Eight s and d bosons between the U(5) and O(6) limits: the lowest L = 0 level

In the interacting boson model of a nucleus, eight bosons occupy one s and five d states. With n_d the number of d bosons, d̃_m = (−1)^m d_(−m) and T_k = [d† × d̃] coupled to rank k,
H = 65 n_d − Q·Q − n_d², Q = d†s + s†d̃,
in units of the quadrupole strength. Bound E, the lowest energy with angular momentum L = 0.

After allowing for any numerical error, bounds are rounded outwards (lower ones down, upper ones up), and gaps come from the printed numbers. In the pair matrices, diagonal elements are rounded down, and the others away from zero.

Q is a generator of O(6), and Q·Q = σ(σ + 4) − τ(τ + 3) in the labels of O(6) and O(5). So at L = 0, H = f − σ(σ + 4), with f = 65 n_d − n_d² + τ(τ + 3), and E is at least the sum of the parts' minima. This L allows τ = 0, 3, 6 with n_d = τ, τ + 2, …, and f is least at n_d = 0, τ = 0. With σ ≤ 8, E ≥ 0 − 96 ≥ −96.00. The two parts both conserve τ, and together are tridiagonal in n_d, since σ(σ + 4) = 8·12 − P†P with P = d̃·d̃ − s². At τ = 0 the diagonal is (−40, 70, 188, 314, 448) and the off-diagonal −(√560, √840, √648, √176), with no eigenvalue below −45.03. Next, τ = 3 has none below 124.46 and τ = 6 none below 313.49. So E ≥ −45.03, which is sharp up to rounding, as these matrices are all of H.

H is also a sum over 28 pairs, once one-body terms are shared among 7 partners. On the pair states (s², d²) of spin 0, (sd, d²) of spin 2 and d² of spin 4, the pair Hamiltonian, rounded so that its lowest eigenvalues can only fall, is [−1.4286, −4.4722; −4.4722, 16], [6.2857, 0; 0, 16] and 16, with lowest eigenvalues ≥ −2.5092, 6.2857 and 16. So E ≥ 28·(−2.5092) ≥ −70.26. Fixing ⟨L·L⟩ = 0 gives −55.14. That optimum is no state, since its unrounded moments give ⟨T₃·T₃⟩ ≈ −0.70.

Squares of one-body operators can't be negative, so they can be subtracted from H first, as can any multiple of L·L, which vanishes in this sector. The best choice, rounded, is O₁†·O₁ + 10.442 T₃·T₃ + 1.0442 L·L, with O₁ = −0.256 d†s + 2.049 s†d̃. The pair matrices become [−1.5222, −2.1264; −2.1264, 50.6015], [−1.6083, 0; 0, −1.6085] and −1.6085, with lowest eigenvalues ≥ −1.6089, −1.6085 and −1.6085. So E ≥ 28·(−1.6089) ≥ −45.05. Unrounded, the bound is −45.05. Reoptimized, it falls to −49.90 without the squares of rank 2 and −45.07 without T₃·T₃, while any other one kind can be left out to these digits.

The lowest L = 0 states of the three symmetry limits, and diagonalization (105 states), give upper bounds. The relaxations' moments are uncertified.
source | bound on E | ⟨n_d⟩ | ⟨n_d²⟩ | ⟨Q·Q⟩
U(5) vibrator | ≤ −39.99 | 0 | 0 | 40.00
O(6) γ-soft rotor | ≤ 94.17 | 3.11 | 12.06 | 96.00
SU(3) rotor | ≤ 218.08 | 4.98 | 26.80 | 78.67
diagonalization | ≤ −45.02 | 0.09 | 0.18 | 50.63
with squares (30 ms) | ≥ −45.05 | 0.09 | 0.19 | 50.71
pairs and L·L (20 ms) | ≥ −55.14 | 0.23 | 1.87 | 68.46
So −45.03 ≤ E ≤ −45.02, with the lower bound from the tridiagonal matrices. Relative to the quadrupole energy 50.63, the gaps are 101% for the separate Casimirs, 20% for pairs with ⟨L·L⟩ fixed and 0.059% with squares.

Two lower bounds and the upper bound, for even L up to 8:
L | tridiagonal | with squares | E ≤
0 | −45.03 | −45.05 | −45.02
2 | 8.93 | −35.17 | 8.94
4 | 65.51 | −12.07 | 65.52
6 | 124.46 | 25.50 | 124.47
8 | 185.56 | 78.84 | 185.57
E(2) − E(0) lies between 53.95 and 53.97, and the ratio [E(4) − E(0)]/[E(2) − E(0)] between 2.04 and 2.05, which excludes a harmonic vibrator's 2 and a rigid rotor's 10/3.